The 5fπ level of BHe⁶⁺ at R = 10 bohr

An electron in ℝ³ has H = −½Δ − 5/r_A − 2/r_B in atomic units, with A and B fixed 10 apart. In ξ = (r_A+r_B)/10 and η = (r_B−r_A)/10, 5fπ has axial angular momentum m = 1, one node in ξ and 2 nodes in η. We enclose the 5fπ eigenvalue E.

Bounds are rounded outwards (lower ones down, upper ones up). Gaps and percentages come from the printed numbers, unless stated otherwise.

At R = 0 the level is the 5f state of charge 7, at −49/50. 3pπ, 4dπ and 5fπ never cross, so at large R they end at −25/18 (n = 3 on A), −25/32 (n = 4 on A) and −1/2 (n = 5 on A), 5fπ with parabolic numbers n₁ = 1, n₂ = 2.

With E = −(1/50)p², 2r_Ar_B(H−E) splits into
X = −∂(ξ²−1)∂ + 1/(ξ²−1) + p²(ξ²−1) − 70ξ on ξ > 1 and Y = −∂(1−η²)∂ + 1/(1−η²) + p²(1−η²) − 30η on |η| < 1.
Let α be X's second eigenvalue, and β Y's third. Both grow with p, and they cancel at the p of 5fπ. So any p and λ with α ≥ λ ≥ −β prove E ≥ −(1/50)p², and the reverse inequalities prove the reverse.

For a lower bound take p = 6.03 and λ = −38, and put ν = 70/2p = 3500/603 and x = 12.06(ξ−1). Expand in Laguerre functions, f = √x e^(−x/2) Σ cₖLₖ⁽¹⁾(x), whose squared norms go as the binomials C(k+1,1). X is the diagonal 24.12(k+1) − ν(ν−1) − 70, plus D†D with D = x d/dx + x/2 − 2897/603, minus 6.03/(x+24.12). D†D is a sum of squares that link neighbouring k. The last term is −1/4 plus more squares, since f²x/(x+24.12) is the minimum of (f−d)² + xd²/24.12 over a second series d with coefficients dₖ. Dropping the squares that reach k ≥ 4 can only lower X + 38. It leaves a diagonal tail ≥ 60.4 and this form, exact in the proof and rounded here:
−36.02c₀² − 23.79c₁² + 36.67c₂² + 145.4c₃² + (4.304c₀ + 2c₁)² + 2(3.304c₁ + 3c₂)² + 3(2.304c₂ + 4c₃)² + 0.25(c₀ − d₀)² + 0.5(c₁ − d₁)² + 0.75(c₂ − d₂)² + (c₃ − d₃)² + 0.02073(d₀ − d₁)² + 0.06219(d₁ − d₂)² + 0.1244(d₂ − d₃)².
Gaussian elimination, here and below on the exact form, gives the pivots 0.271 (d₀), −17.5 (c₀), 0.581 (d₁), 6.34 (c₁), 0.929 (d₂), 9.01 (c₂), 1.11 (d₃), 109 (c₃). Each negative one counts an eigenvalue under λ, and with one negative pivot, α ≥ −38.

On series Σ (2l+1)uₗPₗ⁽¹⁾(η) of associated Legendre functions, Y − 38 has the form Σ C(l+1,2)[(2l+1)(l²+l−68)uₗ² + 30(l+2)(uₗ−uₗ₊₁)² + 36.3609(l+2)(l+3)(uₗ−uₗ₊₂)²/(2l+3)]. Dropping the squares that reach l ≥ 11 leaves a tail ≥ 64 and this symmetric 10×10 band matrix:
l | diagonal | to l+1 | to l+2 | pivot
1 | −20.73 | −90 | −87.27 | −20.7
2 | −168.3 | −360 | −311.7 | 222
3 | −277.5 | −900 | −727.2 | 88.2
4 | 79.99 | −1800 | −1388 | −9012
5 | 1757 | −3150 | −2349 | 4757
6 | 6146 | −5040 | −3665 | 5706
7 | 15299 | −7560 | −5390 | 8016
8 | 32052 | −10800 | −7578 | 13608
9 | 49850 | −14850 | – | 21249
10 | 70938 | – | – | 37030
With 2 negative pivots, β ≥ 38 and E ≥ −(1/50)(6.03)² ≥ −0.728.

For an upper bound keep every square, but set the coefficients with k ≥ 4 or l ≥ 11 to zero, which can only raise α and β. At p = 5.98, λ = −38.2 and ν = 1750/299, X + 38.2 gives
−36.53c₀² − 25.23c₁² + 33.92c₂² + 140.9c₃² + (4.353c₀ + 2c₁)² + 2(3.353c₁ + 3c₂)² + 3(2.353c₂ + 4c₃)² + 4(1.353c₃)² + 0.25(c₀ − d₀)² + 0.5(c₁ − d₁)² + 0.75(c₂ − d₂)² + (c₃ − d₃)² + 0.02090(d₀ − d₁)² + 0.06271(d₁ − d₂)² + 0.1254(d₂ − d₃)² + 0.2090d₃²,
with pivots 0.271 (d₀), −17.6 (c₀), 0.582 (d₁), 5.63 (c₁), 0.931 (d₂), −2.99 (c₂), 1.32 (d₃), 462 (c₃), so α < −38.2. Y − 38.2 gives Σ C(l+1,2)[(2l+1)(l²+l−68.2)uₗ² + 30(l+2)(uₗ−uₗ₊₁)² + 35.7604(l+2)(l+3)(uₗ−uₗ₊₂)²/(2l+3)]:
l | diagonal | to l+1 | to l+2 | pivot
1 | −22.78 | −90 | −85.82 | −22.8
2 | −176.5 | −360 | −306.5 | 179
3 | −299.4 | −900 | −715.2 | 21.6
4 | 33.91 | −1800 | −1365 | −40968
5 | 1673 | −3150 | −2311 | 4188
6 | 6007 | −5040 | −3605 | 5041
7 | 15088 | −7560 | −5301 | 6246
8 | 31743 | −10800 | −7453 | 6200
9 | 59705 | −14850 | – | −15681
10 | 103722 | – | – | 197058
With 3 negative pivots, β < 38.2 and E < −0.715.

Keeping N Laguerre and L Legendre terms, and tuning p, gives these bounds on E. The spreads are the distances between the two bounds on α, and on β, at the true p.
N | L | α spread | β spread | lower | upper | gap/(−E) | time
0 | 0 | – | – | −2.77 | none | – | 6 ms
3 | 4 | 0.7 | 32 | −1.40 | −0.64 | 106% | 10 ms
3 | 6 | 0.7 | 15 | −0.990 | −0.683 | 43% | 9 ms
3 | 8 | 0.7 | 4 | −0.764 | −0.713 | 7.1% | 8 ms
4 | 10 | 0.005 | 0.2 | −0.7220 | −0.7198 | 0.31% | 9 ms
4 | 12 | 0.005 | 0.003 | −0.720132 | −0.720042 | 0.012% | 10 ms
5 | 14 | 2×10⁻⁶ | 2×10⁻⁵ | −0.72005930 | −0.72005908 | 3.1×10⁻⁵% | 10 ms
5 | 16 | 2×10⁻⁶ | 5×10⁻⁸ | −0.720059116 | −0.720059094 | 3.1×10⁻⁶% | 10 ms
The first row, with no squares, solves 8p + 35/p − 1225/p² = 88.25. With long cuts but one whole group of squares omitted, the bound is −1.41 without p²(1−η²) (96% too low), −1.15 without 30(1−η) (60% too low), −0.837 without D†D (16% too low) and −0.72049 without the differences of the dₖ (0.060% too low).

Uncertified, the eigenfunctions of X and Y for 5fπ have ⟨ξ⟩ = 1.402, ⟨ξ²⟩ = 2.063, ⟨η⟩ = 0.302 and ⟨η²⟩ = 0.268. So ⟨1/r_A⟩ = (1/5)(1.402 + 0.302)/(2.063 − 0.268) = 0.190, ⟨1/r_B⟩ = (1/5)(1.402 − 0.302)/(2.063 − 0.268) = 0.123. Their unrounded values give ⟨−½Δ⟩ = 0.475 and, by the virial theorem, dE/dR = 0.025.

Changing the number of ξ nodes from 1, cuts that reach a gap of 0.01% before rounding give:
level | ξ, η nodes | p | N | L | E
4fπ | 0, 2 | 7.2 | 3 | 13 | [−1.0440, −1.0439]
5fπ | 1, 2 | 6.0 | 5 | 12 | [−0.72009, −0.72005]
6fπ | 2, 2 | 5.1 | 6 | 11 | [−0.52734, −0.52729]
7fπ | 3, 2 | 4.5 | 7 | 11 | [−0.40228, −0.40226]
8fπ | 4, 2 | 4.0 | 8 | 10 | [−0.31669, −0.31666]
Written as −49/(2(n−δ)²), their midpoints have the quantum defects δ ≈ −0.844, −0.833, −0.816, −0.804 and −0.796.